Handy–Bessis bounds for a superconducting island with Josephson energy 6 cos φ + 20 cos 2φ + 6 sin 3φ

A superconducting island has H = 4n² + V in units of its charging energy e²/2C, with V = 6 cos φ + 20 cos 2φ + 6 sin 3φ. The phase φ has period 2π, and n = −i d/dφ counts Cooper pairs, with no cut-off. V has a local minimum of −26.1 at φ ≈ 1.62; a local minimum of −14.7 at φ ≈ −1.79; a local maximum of 15.9 at φ ≈ 2.94; a local maximum of 27.7 at φ ≈ 0.183. Bound the lowest level, E₀.

Bounds, including derived ones, are rounded outwards (lower ones down, upper ones up). Widths come from the printed numbers.

The lowest state has no node, so cₜ = ∫ψ cos tφ dφ and sₜ = ∫ψ sin tφ dφ are the moments of a positive measure. For a test function h, (H − E)h = R with
  R = −4h″ + (6 cos φ + 20 cos 2φ + 6 sin 3φ − E)h.
At E = E₀, ∫Rψ dφ = 0. Taking h = cos tφ and sin tφ gives
  10cₜ₊₂ + 3cₜ₊₁ + [4t² − E]cₜ + 3cₜ₋₁ + 10cₜ₋₂ + 3sₜ₊₃ − 3sₜ₋₃ = 0
  −3cₜ₊₃ + 3cₜ₋₃ + 10sₜ₊₂ + 3sₜ₊₁ + [4t² − E]sₜ + 3sₜ₋₁ + 10sₜ₋₂ = 0
With c₀ = 1, in terms of E, c₁, s₁, c₂, s₂ and c₃,
  s₃ = (E − 6c₁ − 20c₂)/6
  c₄ = (5E − 30c₁ − 18s₁ − 3Es₁ − 91c₂ + 9s₂)/9
  s₄ = (−3 − 14c₁ + Ec₁ − 3c₂ − 3s₂ − 10c₃)/3
  c₅ = (−60 + 3E − 280c₁ + 20Ec₁ + 18s₁ − 120c₂ + 36s₂ − 6Es₂ − 200c₃)/18
  s₅ = (−90 − 50E + 273c₁ + 153s₁ + 30Es₁ + 766c₂ + 9Ec₂ − 90s₂ − 27c₃)/27

Their Toeplitz matrix must be positive. Where that fails, some h has R > 0, which the integral above forbids at E₀. At E = −17,
  h = 210 − 10 cos φ − 50 sin φ − 100 cos 2φ + cos 3φ − 40 sin 3φ
  h″ = 10 cos φ + 50 sin φ + 400 cos 2φ − 9 cos 3φ + 360 sin 3φ
  R = 2420 + 660 cos φ − 1250 sin φ + 723 cos 2φ − 300 sin 2φ − 347 cos 3φ − 1360 sin 3φ − 847 cos 4φ − 150 sin 4φ + 10 cos 5φ − 700 sin 5φ + 120 cos 6φ + 3 sin 6φ
R is positive, with minimum 83 at φ ≈ 1.64. As h > 0 too, the local energy E + R/h exceeds E, and E₀ > −17 (Barta).
The table has the best bounds found as more moments are used, each with an exactly checked h. Diagonalization guides the search for E. The interval's width is relative to the first excitation energy, E₁ − E₀ ≈ 4.84.

moments up to | matrix size | E₀ | width | seconds
harmonic 4 | 5 | [−24.5, 17.5] | 8.7 | 0.02
harmonic 6 | 7 | [−15.5, −3.3] | 2.5 | 0.02
harmonic 8 | 9 | [−12.3, −10.3] | 0.41 | 0.03
harmonic 10 | 11 | [−11.58, −11.37] | 0.043 | 0.05
harmonic 12 | 13 | [−11.482, −11.466] | 0.0033 | 0.07
harmonic 14 | 15 | [−11.47466, −11.47388] | 1.6×10⁻⁴ | 0.1
harmonic 16 | 17 | [−11.474286, −11.474253] | 6.8×10⁻⁶ | 0.1
harmonic 20 | 21 | [−11.47426972, −11.47426969] | 6.2×10⁻⁹ | 0.3

E₀ is concave in the coefficient of cos φ in V, with slope ⟨cos φ⟩. The same method gives E₀ ≥ −11.4155754 at 5 and E₀ ≥ −11.5438191 at 7. The chords to E₀ ≤ −11.47426969 at 6 put ⟨cos φ⟩ in [−0.070, −0.058], and diagonalization gives −0.064.

Let E* be the lowest level for V = 6 cos φ + 10 cos 2φ + 6 sin 3φ. With test functions h,
  R = −4h″ + (6 cos φ + 10 cos 2φ + 6 sin 3φ − E)h
  5cₜ₊₂ + 3cₜ₊₁ + [4t² − E]cₜ + 3cₜ₋₁ + 5cₜ₋₂ + 3sₜ₊₃ − 3sₜ₋₃ = 0
  −3cₜ₊₃ + 3cₜ₋₃ + 5sₜ₊₂ + 3sₜ₊₁ + [4t² − E]sₜ + 3sₜ₋₁ + 5sₜ₋₂ = 0
  s₃ = (E − 6c₁ − 10c₂)/6
  c₄ = (5E − 30c₁ − 6s₁ − 6Es₁ − 32c₂ + 18s₂)/18
  s₄ = (−3 − 9c₁ + Ec₁ − 3c₂ − 3s₂ − 5c₃)/3
At E = −9,
  h = 230 − 30 cos φ − 100 cos 2φ + cos 3φ − 30 sin 3φ
  h″ = 30 cos φ + 400 cos 2φ − 9 cos 3φ + 270 sin 3φ
  R = 1390 + 545 cos φ − 450 sin φ − 287 cos 2φ − 180 sin 2φ − 405 cos 3φ + 30 sin 3φ − 497 cos 4φ − 180 sin 4φ + 5 cos 5φ − 450 sin 5φ + 90 cos 6φ + 3 sin 6φ
R is positive, with minimum 55 at φ ≈ 1.67. Also h > 0, so E* > −9.
At E = −1.6,
  h = −11 + 8 cos φ + 3 sin φ + 5 cos 2φ − 1.6 sin 2φ − cos 3φ + 1.6 sin 3φ
  h″ = −8 cos φ − 3 sin φ − 20 cos 2φ + 6.4 sin 2φ + 9 cos 3φ − 14.4 sin 3φ
  R = 36.2 + 24 cos φ + 20 sin φ + 8 cos 2φ + 9.64 sin 2φ + 17.4 cos 3φ + 4.36 sin 3φ + 13 cos 4φ + 20.8 sin 4φ − 0.2 cos 5φ + 23 sin 5φ − 4.8 cos 6φ − 3 sin 6φ
R is positive, with minimum 2.4 at φ ≈ −1.75. Here h changes sign at φ ≈ −0.166 and 0.540. Kept only where h < 0, so that hR < 0, the test function is a trial state of energy below E, so E* < −1.6.
Moments up to harmonic 20 put E* in [−4.79309368, −4.79309366], and E* − E₀ in [6.68117601, 6.68117606].